Bounds on the spin states of a dimer of edge-sharing t₂g ions with two electrons

The cluster has six orbitals and two electrons, with model parameters in eV:
- ion A: orbitals xz, yz and xy at ε = 0; U = 2.5, J = 0.5
- ion B: orbitals xz, yz and xy at ε = −2; U = 2.5, J = 0.5
Each atom has Σ εᵢnᵢ + U Σ nᵢ↑nᵢ↓, plus Kanamori's (U − 5J/2)nᵢnⱼ − 2J Sᵢ·Sⱼ + J(c†ᵢ↑c†ᵢ↓cⱼ↓cⱼ↑ + h.c.) for each pair of its orbitals. The hopping −t Σσ (c†ᵢσ cⱼσ + h.c.) has t = 0.6 for A(xy)–B(xy); t = −0.2 for A(xz)–B(yz) and A(yz)–B(xz).

E(S) is this finite model's lowest energy with total spin S, measured from −3 eV, the rounded minimum without hopping. Which spin is lowest, and how much of the Hilbert space does a proof need?

Bounds are rounded outwards (lower ones down, upper ones up, after a tiny safety margin that can shift even round values). Differences and percentages come from the printed numbers.

Write n(s) for an atom with n electrons and spin s. The atomic multiplets used below are
- A: 0(0) at 0; 1(1/2) at 0; 2(1) at 1; 2(0) at 2 and 3.5
- B: 0(0) at 0; 1(1/2) at −2; 2(1) at −3; 2(0) at −2 and −0.5

Sort the states of spin S into classes by the multiplet on each atom. If a state's parts have lengths xₖ, then ⟨H⟩ ≥ Σ fₖxₖ² − 2Σ τₖₗxₖxₗ, where fₖ is class k's atomic energy and τₖₗ, for l < k, is the norm of the hopping between two classes. So this comparison matrix's lowest eigenvalue bounds E(S) from below. H also conserves the parity of the electron count in each of {A(xz), B(yz)}, {A(yz), B(xz)} and {A(xy), B(xy)}, so each parity sector can have its own matrix, and E(S) is at least the least of their bounds. Numerically a lowest state lies in (even, even, even) for S = 0 and (even, odd, odd) for S = 1. There the matrix has five classes for S = 0 and three classes for S = 1.

class | A B | f | τ to earlier rows, S = 0 | τ to earlier rows, S = 1 | x² at the bound, S = 1 | true weight
1 | 0(0) 2(1) | 0 | no such state | – | 0.788 | 0.802
2 | 0(0) 2(0) | 1 | – | no such state | – | –
3 | 1(1/2) 1(1/2) | 1 | 0.712 to 2 | 0.632 to 1 | 0.208 | 0.196
4 | 0(0) 2(0) | 2.5 | 0.542 to 3 | no such state | – | –
5 | 2(1) 0(0) | 4 | no such state | 0.632 to 3 | 0.004 | 0.002
6 | 2(0) 0(0) | 5 | 0.712 to 3 | no such state | – | –
7 | 2(0) 0(0) | 6.5 | 0.542 to 3 | no such state | – | –

With their entries unrounded, the matrices' lowest eigenvalues are at least 0.1378 and −0.3247. Next, keep all states below a cut in f. Alone they give an upper bound. Keeping their coupling to the rest, whose own block is replaced by floors from its comparison matrix, gives a lower bound. For S = 1 the cuts keep 3, 12 and 15 of 15 states. The last row is a verified diagonalization, and the others took 0.06 s in all.

method | E(0) | E(1)
classes by charge alone | ≥ 0.075 | ≥ −0.325
classes by multiplet | ≥ 0.137 | ≥ −0.325
classes by multiplet and parity | ≥ 0.137 | ≥ −0.325
cut at 1 eV | ≥ 0.137 | [−0.325, 0.001]
cut at 3 eV | [0.169, 0.245] | [−0.313, −0.306]
cut at 6 eV | [0.169, 0.189] | [−0.313, −0.312]
all states | [0.1699, 0.1700] | [−0.3130, −0.3129]

For S = 1 the multiplet bound in the sector shown misses the last row's upper end by 0.0118 eV, or 3.8% of |E(1)|, which measures the gain from hopping. Making the true state's couplings between classes all negative changes nothing, so the slack comes from its parts not attaining the norms and floors. The ground state is a triplet, and the singlet is 482.8 to 483.0 meV higher. Given its upper bound, the rows down to classes by charge alone already exclude the other spin shown.

With every hopping scaled, the bound by multiplet and parity and a numerical eigenvector give these brackets.

factor | E(0) | E(1) | width/|E(1)|
0.25 | [0.8109, 0.8137] | [−0.02455, −0.02445] | 0.41%
0.5 | [0.6019, 0.6118] | [−0.0936, −0.0923] | 1.4%
1.5 | [−0.371, −0.310] | [−0.628, −0.593] | 5.9%
2 | [−0.908, −0.817] | [−0.971, −0.903] | 7.5%